Local energies for two electrons on a graph of eight sites and twelve bonds

The bonds ⟨ij⟩ are 1–2, 1–3, 2–3, 2–4, 3–5, 3–6, 3–7, 3–8, 4–7, 4–8, 5–7, 6–8. An up and a down electron hop with amplitude −t, and have energy U on the same site and V on bonded sites. Enclose the lowest eigenvalue E₀ for
  (a) t = 3 on 1–3, 3–5, 3–6 and 1 elsewhere; U = 2; V = −4
  (b) t = 1; U = 2; V = 0

Bounds are rounded outwards (lower ones down, upper ones up). Percentages come from the rounded numbers as printed.

(a) Let ψ depend on the particles' sites, in the order named. No off-diagonal element is positive, so by Perron–Frobenius some ground state is nonnegative and has every symmetry. Up to the site permutations (1 5 6)(2 7 8) and (1 5)(2 7), and exchanging the electrons, the amplitudes (with their weights) are ψ₁ on [1,1] (3), ψ₂ on [1,2] (6), ψ₃ on [1,3] (6), ψ₄ on [1,4] (6), ψ₅ on [1,5] (6), ψ₆ on [1,7] (12), ψ₇ on [2,2] (3), ψ₈ on [2,3] (6), ψ₉ on [2,4] (6), ψ₁₀ on [2,7] (6), ψ₁₁ on [3,3] (1), ψ₁₂ on [3,4] (2), ψ₁₃ on [4,4] (1). The weight w counts the configurations that share an amplitude. H is symmetric for the squared norm Σ wψ², and ⟨H⟩ = Σ wψ(Hψ)/Σ wψ². On the amplitudes, H acts as
  (Hψ)₁ = 2ψ₁ − 2ψ₂ − 6ψ₃
  (Hψ)₂ = −ψ₁ − 4ψ₂ − ψ₃ − ψ₄ − ψ₇ − 3ψ₈
  (Hψ)₃ = −3ψ₁ − ψ₂ − 4ψ₃ − 6ψ₅ − 2ψ₆ − ψ₈ − 3ψ₁₁
  (Hψ)₄ = −ψ₂ − 2ψ₆ − ψ₉ − 3ψ₁₂
  (Hψ)₅ = −6ψ₃ − 2ψ₆
  (Hψ)₆ = −ψ₃ − ψ₄ − ψ₅ − 3ψ₈ − ψ₁₀
  (Hψ)₇ = −2ψ₂ + 2ψ₇ − 2ψ₈ − 2ψ₉
  (Hψ)₈ = −3ψ₂ − ψ₃ − 6ψ₆ − ψ₇ − 4ψ₈ − 2ψ₁₀ − ψ₁₁ − ψ₁₂
  (Hψ)₉ = −ψ₄ − ψ₇ − 4ψ₉ − 2ψ₁₀ − ψ₁₂ − ψ₁₃
  (Hψ)₁₀ = −2ψ₆ − 2ψ₈ − 2ψ₉
  (Hψ)₁₁ = −18ψ₃ − 6ψ₈ + 2ψ₁₁
  (Hψ)₁₂ = −9ψ₄ − 3ψ₈ − 3ψ₉
  (Hψ)₁₃ = −6ψ₉ + 2ψ₁₃
The row sums are −6, −11, −20, −7, −8, −7, −4, −19, −10, −6, −22, −15, −4, so E₀ ≥ −22 (Gershgorin).

For any positive ψ, the lowest level is a weighted average of the entry-by-entry ratios Hψ/ψ, as the overlap of ψ with that nonnegative ground state shows. So the least ratio is a lower bound (Barta), while ⟨H⟩ is an upper bound. ψ = (2, 2, 4, 1, 2, 2, 1, 3, 1, 1, 6, 2, 1) gives Hψ = (−24, −25, −61, −13, −28, −17, −10, −45, −11, −12, −78, −21, −4), with ratios −12, −12.5, −15.25, −13, −14, −8.5, −10, −15, −11, −12, −13, −10.5, −4. The least gives E₀ ≥ −61/4 = −15.25, and ⟨H⟩ = (−144 − 300 − 1464 − 78 − 336 − 408 − 30 − 810 − 66 − 72 − 468 − 84 − 4)/(12 + 24 + 96 + 6 + 24 + 48 + 3 + 54 + 6 + 6 + 36 + 8 + 1) = −1066/81 ≤ −13.1604.

ψ = (6, 6, 14, 2, 7, 4, 3, 9, 2, 3, 19, 4, 1) gives Hψ = (−84, −76, −196, −28, −92, −53, −28, −124, −24, −30, −268, −51, −10), with ratios of about −14, −12.67, −14, −14, −13.14, −13.25, −9.33, −13.78, −12, −10, −14.11, −12.75, −10. The least gives E₀ ≥ −268/19 ≥ −14.1053, and ⟨H⟩ = (−1512 − 2736 − 16464 − 336 − 3864 − 2544 − 252 − 6696 − 288 − 540 − 5092 − 408 − 10)/(108 + 216 + 1176 + 24 + 294 + 192 + 27 + 486 + 24 + 54 + 361 + 32 + 1) ≤ −13.6033.

Hence −14.1053 ≤ E₀ ≤ −13.6033, a gap of 5.2% of the trial energy's depth below the best unsymmetrized configuration (at −4). Numerically (uncertified) E₀ ≈ −13.6703, so the lower bound has 87% of the slack.

(b) Now
  (Hψ)₁ = 2ψ₁ − 2ψ₂ − 2ψ₃
  (Hψ)₂ = −ψ₁ − ψ₃ − ψ₄ − ψ₇ − ψ₈
  (Hψ)₃ = −ψ₁ − ψ₂ − 2ψ₅ − 2ψ₆ − ψ₈ − ψ₁₁
  (Hψ)₄ = −ψ₂ − 2ψ₆ − ψ₉ − ψ₁₂
  (Hψ)₅ = −2ψ₃ − 2ψ₆
  (Hψ)₆ = −ψ₃ − ψ₄ − ψ₅ − ψ₈ − ψ₁₀
  (Hψ)₇ = −2ψ₂ + 2ψ₇ − 2ψ₈ − 2ψ₉
  (Hψ)₈ = −ψ₂ − ψ₃ − 2ψ₆ − ψ₇ − 2ψ₁₀ − ψ₁₁ − ψ₁₂
  (Hψ)₉ = −ψ₄ − ψ₇ − 2ψ₁₀ − ψ₁₂ − ψ₁₃
  (Hψ)₁₀ = −2ψ₆ − 2ψ₈ − 2ψ₉
  (Hψ)₁₁ = −6ψ₃ − 6ψ₈ + 2ψ₁₁
  (Hψ)₁₂ = −3ψ₄ − 3ψ₈ − 3ψ₉
  (Hψ)₁₃ = −6ψ₉ + 2ψ₁₃
The row sums are −2, −5, −8, −5, −4, −5, −4, −9, −6, −6, −10, −9, −4, so E₀ ≥ −10.

ψ = (2, 2, 3, 2, 2, 2, 2, 4, 3, 3, 5, 4, 2) gives Hψ = (−6, −13, −21, −13, −10, −14, −14, −26, −16, −18, −32, −27, −14), with ratios of about −3, −6.5, −7, −6.5, −5, −7, −7, −6.5, −5.33, −6, −6.4, −6.75, −7. The least gives E₀ ≥ −7, and ⟨H⟩ = (−36 − 156 − 378 − 156 − 120 − 336 − 84 − 624 − 288 − 324 − 160 − 216 − 28)/(12 + 24 + 54 + 24 + 24 + 48 + 12 + 96 + 54 + 54 + 25 + 32 + 4) = −2906/463 ≤ −6.2764.

ψ = (5, 8, 12, 8, 7, 8, 8, 15, 9, 10, 19, 15, 7) gives Hψ = (−30, −48, −77, −48, −40, −52, −48, −98, −58, −64, −124, −96, −40), with ratios of about −6, −6, −6.42, −6, −5.71, −6.5, −6, −6.53, −6.44, −6.4, −6.53, −6.4, −5.71. The least gives E₀ ≥ −98/15 ≥ −6.5334, and ⟨H⟩ = (−450 − 2304 − 5544 − 2304 − 1680 − 4992 − 1152 − 8820 − 3132 − 3840 − 2356 − 2880 − 280)/(75 + 384 + 864 + 384 + 294 + 768 + 192 + 1350 + 486 + 600 + 361 + 450 + 49) ≤ −6.3503.

Hence −6.5334 ≤ E₀ ≤ −6.3503, a gap of 2.9% of the trial energy's depth below the best unsymmetrized configuration (at 0). Numerically E₀ ≈ −6.3594, so the lower bound has 95% of the slack.